Certified correlations of the spin-1 Heisenberg diamond chain with bonds between its nodes

Each cell n ∈ ℤ has spins aₙ, bₙ and cₙ of length 1 (ħ = 1), and

H = Σₙ [aₙ·bₙ + aₙ·cₙ + bₙ·aₙ₊₁ + cₙ·aₙ₊₁ + bₙ·cₙ + aₙ·aₙ₊₁].

Bound the mean of O = aₙ·bₙ, averaged over n, in every ground state, and then other correlations.

Bounds are rounded outwards (lower ones down, upper ones up). Widths come from the printed bounds.

The spectrum of O runs from −2 to 1. A matrix-product state of bond dimension χ = 48 has energy at most U = −3.4014 per cell. A ground state of H is a trial state for H + tΣₙO, so if that operator's energy is at least L(t), then t⟨O⟩ ≥ L(t) − U.

For t = 1, that operator is the sum of the translates of

K = a₁·b₁ + a₂·b₂ + a₁·c₁ + b₁·a₂ + c₁·a₂ + b₁·c₁ + a₁·a₂.

The lowest sectors of K begin at −5 for total spin 0, −5 for 1 and −4 for 2. So ⟨O⟩ ≥ (−5 + 3.4014)/1 ≥ −1.599.

Averaged over translations, any state's density matrix on the consecutive sites a₁, b₁, c₁, a₂, b₂, c₂, a₃ (written a₁…a₃) has equal marginals on its first and last four spins. Minimizing the energy over all such matrices, at round values of t picked with hindsight from the optimization below, gives:

t | L(t) | ⟨O⟩
−2 | −5.317 | ≤ 0.958
−1 | −4.343 | ≤ 0.942
−0.5 | −3.874 | ≤ 0.946
0.1 | −3.5564 | ≥ −1.550
0.2 | −3.6699 | ≥ −1.343
0.5 | −4.087 | ≥ −1.372

With t optimized for each side, and shown rounded, the interval closes as follows. Each row rests on separate certificates, which are not printed. At infinite t, H drops out, which leaves a bound on O alone, such as an end of its spectrum. Widths are fractions of the operator's spectral range.

best cluster tried of each length, by L(0) | L(0) | best t (lower, upper) | ⟨O⟩ | width | time
a₁…a₂ | −4.00001 | ∞, −∞ | −2 to 1 | 100% | 0.07 s
a₁…b₂ | −4.00001 | 1.0, −∞ | −1.599 to 1 | 87% | 0.1 s
a₁…c₂ | −4.00001 | 1.25, −∞ | −1.589 to 1 | 86% | 0.3 s
a₁…a₃ | −3.50001 | 0.2628, −0.72 | −1.331 to 0.938 | 76% | 2 s

Without any U, a₁…a₃ allows −2 to 1; with U = −1.99999 (χ = 1), −2 to 1; with U = −3.259 (χ = 2), −1.608 to 1; with U = −3.308 (χ = 4), −1.546 to 0.998; with U = −3.359 (χ = 8), −1.455 to 0.979.

The same method bounds other means. The last two columns, from the density matrix that gives L(0) and from the trial state, are uncertified.

operator | spectral range | proved on a₁…a₃ | width | at L(0) | trial state
aₙ·bₙ | 3 | −1.331 to 0.938 | 76% | 0.000 | 0.0001
bₙ·cₙ | 3 | −2 to −0.791 | 40% | −2.000 | −2.000
aₙ·aₙ₊₁ | 3 | −1.501 to −0.356 | 38% | −1.500 | −1.401
(aₙ·bₙ)² | 3 | 1 to 2.455 | 49% | 1.333 | 1.333
(bₙ·cₙ)² | 3 | 1.535 to 4 | 82% | 4.000 | 4.000

The sign of ⟨aₙ·bₙ⟩ stays open.